Which excitation classes a density-matrix bound needs: difluorodiazirine (CF₂N₂), (10e, 9o)

The model geometry is C2v, with these bond lengths in Å: each C–F 1.33; each C–N 1.41; N1–N2 1.24. Angle: F1–C–N1 121°. Dihedral: F1–C–N1–N2 about 107°. H is the Coulomb Hamiltonian of 10 electrons in the 9 natural orbitals of a ¹A₁ CASSCF/cc-pVDZ solution, with 14 inner orbitals (7 a₁, 1 a₂, 2 b₁, 4 b₂) kept full. This finite model is defined by its integrals in double precision, and its lower bounds say nothing about the continuum.

Orbitals (C2v labels; main atomic weights):
1 (b₁): mixed; N 2s 68%, N 2p 29%
2 (a₁): σ(C–N, N–N); N 2p 74%, C 2p 14%
3 (a₁): σ(N1–N2); N 2p 85%
4 (b₁): σ(C–N); N 2p 53%, C 2p 43%
5 (b₂): mixed; N 2p 94%
6 (a₂): mixed; N 2p 99%
7 (b₁): σ*(C–N, N–N); N 2p 56%, C 2p 38%
8 (a₁): σ*(C–N); C 2s 36%, N 2p 28%, C 2p 19%
9 (b₁): σ*(N1–N2); N 2p 58%, N 2s 30%

The determinant Φ with occupations |222220000⟩ lies at −345.5647 hartree. E is H's lowest singlet eigenvalue, in millihartree (mEh) from there, and −E will be called the correlation energy. If operators are sorted by whether each index is filled or empty in Φ, which classes tighten the lower bound?

Energy bounds are rounded outwards (lower ones down, upper ones up). The gaps and percentages that follow come from the printed numbers.

⟨H⟩ is linear in the one- and two-electron density matrices (the moments), so its minimum under conditions that every state obeys is a lower bound, here certified in interval arithmetic. The minimizing moments are called the optimum. With annihilators a, occupations n = a†a and their total N, ⟨B†B⟩ ≥ 0 for any linear combination B of monomials aa (D), a†a† (Q) or a†a (G). For aaa (T1) or a†aa (T2), the three-electron terms cancel in ⟨B†B + BB†⟩ ≥ 0. The moments are spin-invariant, and obey the sum rules ⟨X(N − 10)⟩ = ⟨XS_z⟩ = 0 for X = 1 or a†a.

Full CI (1,402 ¹A₁ functions) gives a state Ψ with the leading weights |222220000⟩ 0.917, |222202000⟩ 0.023, |222020200⟩ 0.0081, |221211100⟩ 0.0065, |221120110⟩ 0.0053, |212211001⟩ 0.0046 and occupations 1.992, 1.979, 1.969, 1.959, 1.930, 0.076, 0.045, 0.026, 0.025. Ψ proves E ≤ −158.417 and is numerically exact, so a lower bound's gap to that is its own slack. DQG gives E ≥ −176.75 in 0.2 s, a gap of 18.333 mEh, or 12% of the correlation energy.

Write o for an annihilator on the filled orbitals 1, 2, 3, 4 and 5, and v for one on the empty 6, 7, 8 and 9. The column Φ has ⟨B†B⟩, or ⟨B†B + BB†⟩, in Φ for a monomial B on distinct spin orbitals. Moments are uncertified. Barring one class of monomials from the B of DQG gives:
class | monomials | Φ | E ≥ without it | factor on the gap
oo (D) | C(10,2) = 45 | 1 | −182.3 | ×1.30
ov (D) | 10×8 = 80 | 0 | −177.49 | ×1.04
vv (D) | C(8,2) = 28 | 0 | −182.3 | ×1.30
o†o† (Q) | C(10,2) = 45 | 0 | −189.1 | ×1.67
o†v† (Q) | 10×8 = 80 | 0 | −182.4 | ×1.31
v†v† (Q) | C(8,2) = 28 | 1 | −187.7 | ×1.60
o†o (G) | 10×10 = 100 | 0 | −323.9 | ×9.03
o†v (G) | 10×8 = 80 | 0 | −978 | ×44.7
v†o (G) | 8×10 = 80 | 1 | −942 | ×42.7
v†v (G) | 8×8 = 64 | 0 | −450 | ×15.9

Without vv, the optimum violates D, for example on orbitals 5, 6 [mixed] and 9 [σ*(N1–N2)]. Take B₁ = a₅↓a₅↑, B₂ = a₆↓a₆↑ and B₃ = a₉↓a₉↑.
rounded mean of | Ψ | optimum
B₁†B₁ = n₅↑n₅↓ | 0.955 | 0.954
B₂†B₂ = n₆↑n₆↓ | 0.028 | 0.031
B₃†B₃ = n₉↑n₉↓ | 0.004 | 0.005
B₁†B₂ = a†₅↑a†₅↓a₆↓a₆↑ | −0.154 | −0.166
B₁†B₃ = a†₅↑a†₅↓a₉↓a₉↑ | −0.012 | −0.046
B₂†B₃ = a†₆↑a†₆↓a₉↓a₉↑ | 0.003 | −0.006
For B = B₁ + 4B₂ + 4B₃, the last column gives ⟨B†B⟩ = 0.954 + 16×0.031 + 16×0.005 − 8×0.166 − 8×0.046 − 32×0.006 = −0.358, against 0.235 in Ψ.

Without o†o†, the optimum violates Q, for example on orbitals 1, 5, 6 [mixed]. Take B₁ = a†₆↑a†₆↓, B₂ = a†₅↑a†₅↓ and B₃ = a†₁↑a†₁↓.
rounded mean of | Ψ | optimum
B₁†B₁ = (1−n₆↑)(1−n₆↓) = 1 − n₆↑ − n₆↓ + n₆↑n₆↓ | 0.952 | 0.939
B₂†B₂ = (1−n₅↑)(1−n₅↓) = 1 − n₅↑ − n₅↓ + n₅↑n₅↓ | 0.025 | 0.027
B₃†B₃ = (1−n₁↑)(1−n₁↓) = 1 − n₁↑ − n₁↓ + n₁↑n₁↓ | 0.003 | 0.008
B₁†B₂ = a₆↓a₆↑a†₅↑a†₅↓ = a†₅↑a†₅↓a₆↓a₆↑ | −0.154 | −0.174
B₁†B₃ = a₆↓a₆↑a†₁↑a†₁↓ = a†₁↑a†₁↓a₆↓a₆↑ | −0.051 | −0.090
B₂†B₃ = a₅↓a₅↑a†₁↑a†₁↓ = a†₁↑a†₁↓a₅↓a₅↑ | 0.009 | −0.015
For B = B₁ + 3B₂ + 3B₃, the last column gives ⟨B†B⟩ = 0.939 + 9×0.027 + 9×0.008 − 6×0.174 − 6×0.090 − 18×0.015 = −0.600, against 0.136 in Ψ.

Without o†v, the optimum violates G, for example on orbitals 2 [σ(C–N, N–N)], 5, 6 [mixed] and 9 [σ*(N1–N2)]. Take B₁ = a†₆↑a₅↑, B₂ = a†₅↓a₆↓ and B₃ = a†₂↑a₉↑.
rounded mean of | Ψ | optimum
B₁†B₁ = n₅↑(1−n₆↑) = n₅↑ − n₅↑n₆↑ | 0.961 | 0.815
B₂†B₂ = (1−n₅↓)n₆↓ = n₆↓ − n₅↓n₆↓ | 0.034 | 0.111
B₃†B₃ = (1−n₂↑)n₉↑ = n₉↑ − n₂↑n₉↑ | 0.006 | 0.107
B₁†B₂ = a†₅↑a₆↑a†₅↓a₆↓ = a†₅↑a†₅↓a₆↓a₆↑ | −0.154 | −0.319
B₁†B₃ = a†₅↑a₆↑a†₂↑a₉↑ = −a†₂↑a†₅↑a₉↑a₆↑ | 0.026 | 0.258
B₂†B₃ = a†₆↓a₅↓a†₂↑a₉↑ = −a†₂↑a†₆↓a₉↑a₅↓ | −0.008 | 0.012
For B = B₁ + 2B₂ − 2B₃, the last column gives ⟨B†B⟩ = 0.815 + 4×0.111 + 4×0.107 − 4×0.319 − 4×0.258 − 8×0.012 = −0.717, against 0.465 in Ψ.

Now add one three-index class to DQG. An eigenvalue is the least value of a condition's mean square over B with coefficients of norm 1, here at the DQG optimum (– if above −10⁻⁵).
class | monomials | Φ | eigenvalue | E ≥ | gap closed
ooo (T1) | C(10,3) = 120 | 1 | – | −176.75 | 0%
oov (T1) | C(10,2)×8 = 360 | 0 | −0.0049 | −173.13 | 20%
ovv (T1) | 10×C(8,2) = 280 | 0 | −0.0042 | −174.59 | 12%
vvv (T1) | C(8,3) = 56 | 1 | – | −176.75 | 0%
o†oo (T2) | 10×C(10,2) = 450 | 0 | −0.0018 | −176.30 | 2.5%
o†ov (T2) | 10×10×8 = 800 | 0 | −0.0052 | −172.08 | 25%
o†vv (T2) | 10×C(8,2) = 280 | 1 | – | −176.75 | 0%
v†oo (T2) | 8×C(10,2) = 360 | 1 | – | −176.75 | 0%
v†ov (T2) | 8×10×8 = 640 | 0 | −0.0044 | −173.00 | 20%
v†vv (T2) | 8×C(8,2) = 224 | 0 | – | −176.75 | 0%

Within o†ov, the DQG optimum violates T2, for example on orbitals 4 [σ(C–N)], 5, 6 [mixed] and 8 [σ*(C–N)]. Take B₁ = a†₄↓a₈↑a₅↑, B₂ = a†₄↓a₆↑a₄↑ and B₃ = a†₅↓a₆↑a₅↑ (braces are anticommutators).
rounded mean of | Ψ | DQG
{B₁†, B₁} = (1−n₄↓)n₅↑n₈↑ + n₄↓(1−n₅↑)(1−n₈↑) = n₄↓ − n₄↓n₅↑ − n₄↓n₈↑ + n₅↑n₈↑ | 0.0369 | 0.0341
{B₂†, B₂} = n₄↑(1−n₄↓)n₆↑ + (1−n₄↑)n₄↓(1−n₆↑) | 0.0086 | 0.0048
{B₃†, B₃} = n₅↑(1−n₅↓)n₆↑ + (1−n₅↑)n₅↓(1−n₆↑) | 0.0017 | 0.0020
{B₁†, B₂} = [(1−n₄↓) + n₄↓]a†₅↑a†₈↑a₆↑a₄↑ = a†₅↑a†₈↑a₆↑a₄↑ | 0.0092 | 0.0106
{B₁†, B₃} = −[n₅↑ + (1−n₅↑)]a†₅↓a†₈↑a₆↑a₄↓ = −a†₅↓a†₈↑a₆↑a₄↓ | −0.0033 | −0.0055
{B₂†, B₃} = [n₆↑ + (1−n₆↑)]a†₄↑a†₅↓a₅↑a₄↓ = a†₄↑a†₅↓a₅↑a₄↓ | −0.0008 | 0.0019
For B = B₁ − 2B₂ + 2B₃, the last column gives ⟨B†B + BB†⟩ = 0.0341 + 4×0.0048 + 4×0.0020 − 4×0.0106 − 4×0.0055 − 8×0.0019 = −0.0183, against 0.0345 in Ψ. Alone, this 3×3 block gives E ≥ −176.71, closing 0.2% of the gap.

Two classes in the same B also bring their cross terms. The best six of the 21 pairs within T1 or T2:
pair | their separate shares | E ≥ | gap closed
o†oo with v†ov | 2.5% and 20% | −166.96 | 53%
o†ov with v†vv | 25% and 0% | −167.37 | 51%
o†ov with v†ov | 25% and 20% | −168.55 | 45%
o†ov with v†oo | 25% and 0% | −169.94 | 37%
oov with ovv | 20% and 12% | −170.06 | 36%
o†oo with o†ov | 2.5% and 25% | −171.55 | 28%

Across o†oo and v†ov, the DQG optimum violates T2, for example on orbitals 3 [σ(N1–N2)], 4 [σ(C–N)], 5, 6 [mixed] and 7 [σ*(C–N, N–N)]. Take B₁ = a†₅↓a₄↑a₃↓ and B₂ = a†₆↓a₇↓a₄↑.
rounded mean of | Ψ | DQG
{B₁†, B₁} = n₃↓n₄↑(1−n₅↓) + (1−n₃↓)(1−n₄↑)n₅↓ = n₅↓ + n₃↓n₄↑ − n₃↓n₅↓ − n₄↑n₅↓ | 0.0337 | 0.0376
{B₂†, B₂} = n₄↑(1−n₆↓)n₇↓ + (1−n₄↑)n₆↓(1−n₇↓) | 0.0112 | 0.0056
{B₁†, B₂} = −[n₄↑ + (1−n₄↑)]a†₃↓a†₆↓a₇↓a₅↓ = −a†₃↓a†₆↓a₇↓a₅↓ | −0.0122 | −0.0166
In the last column the cross term's size exceeds the Cauchy–Schwarz limit √(0.0376×0.0056) = 0.0145. For B = B₁ + 2B₂, ⟨B†B + BB†⟩ = 0.0376 + 4×0.0056 − 4×0.0166 = −0.0064, against 0.0297 in Ψ. Alone, this 2×2 block gains next to nothing.

Across o†ov and v†vv, the DQG optimum violates T2, for example on orbitals 4 [σ(C–N)], 5, 6 [mixed], 7 [σ*(C–N, N–N)] and 8 [σ*(C–N)]. Take B₁ = a†₆↓a₈↓a₇↑, B₂ = a†₆↑a₈↑a₇↑, B₃ = a†₅↓a₇↑a₄↓ and B₄ = a†₅↑a₇↑a₄↑.
rounded mean of | Ψ | DQG
{B₁†, B₁} = (1−n₆↓)n₇↑n₈↓ + n₆↓(1−n₇↑)(1−n₈↓) = n₆↓ − n₆↓n₇↑ − n₆↓n₈↓ + n₇↑n₈↓ | 0.0384 | 0.0393
{B₂†, B₂} = (1−n₆↑)n₇↑n₈↑ + n₆↑(1−n₇↑)(1−n₈↑) | 0.0357 | 0.0389
{B₃†, B₃} = n₄↓(1−n₅↓)n₇↑ + (1−n₄↓)n₅↓(1−n₇↑) | 0.0113 | 0.0066
{B₄†, B₄} = n₄↑(1−n₅↑)n₇↑ + (1−n₄↑)n₅↑(1−n₇↑) | 0.0082 | 0.0051
{B₁†, B₂} = −[n₇↑ + (1−n₇↑)]a†₆↑a†₈↓a₈↑a₆↓ = −a†₆↑a†₈↓a₈↑a₆↓ | 0.0011 | 0.0025
{B₁†, B₃} = −[n₇↑ + (1−n₇↑)]a†₅↓a†₈↓a₆↓a₄↓ = −a†₅↓a†₈↓a₆↓a₄↓ | −0.0092 | −0.0106
{B₁†, B₄} = −[n₇↑ + (1−n₇↑)]a†₅↑a†₈↓a₆↓a₄↑ = −a†₅↑a†₈↓a₆↓a₄↑ | −0.0033 | −0.0055
{B₂†, B₃} = −[n₇↑ + (1−n₇↑)]a†₅↓a†₈↑a₆↑a₄↓ = −a†₅↓a†₈↑a₆↑a₄↓ | −0.0033 | −0.0055
{B₂†, B₄} = −[n₇↑ + (1−n₇↑)]a†₅↑a†₈↑a₆↑a₄↑ = −a†₅↑a†₈↑a₆↑a₄↑ | −0.0092 | −0.0106
{B₃†, B₄} = −[n₇↑ + (1−n₇↑)]a†₄↓a†₅↑a₅↓a₄↑ = −a†₄↓a†₅↑a₅↓a₄↑ | 0.0008 | −0.0019
For B = B₁ + B₂ + 2B₃ + 2B₄, the last column gives ⟨B†B + BB†⟩ = 0.0393 + 0.0389 + 4×0.0066 + 4×0.0051 + 2×0.0025 − 4×0.0106 − 4×0.0055 − 4×0.0055 − 4×0.0106 − 8×0.0019 = −0.0140, against 0.0607 in Ψ. Alone, this 4×4 block gives E ≥ −176.73, closing 0.1% of the gap.

From the best pair, classes are added according to the eigenvalue that they expose at the last optimum.
added | eigenvalue | spin-adapted operators | E ≥ | gap over −E | DQG gap closed | seconds
o†oo, v†ov | −0.0096 | 415 | −166.96 | 5.4% | 53% | 0.5
o†ov | −0.0027 | 715 | −165.13 | 4.2% | 63% | 1.4
o†vv | −0.0018 | 825 | −161.92 | 2.2% | 81% | 2.0
v†vv | −0.00056 | 913 | −160.45 | 1.3% | 89% | 2.4
v†oo | −0.00031 | 1053 | −159.343 | 0.58% | 95% | 3.3
ooo, oov, ovv, vvv | not calculated | 1377 | −159.343 | 0.58% | 95% | 3.4

With 30% of the operators, o†oo and v†ov bring 56% of what all of T1 and T2 bring.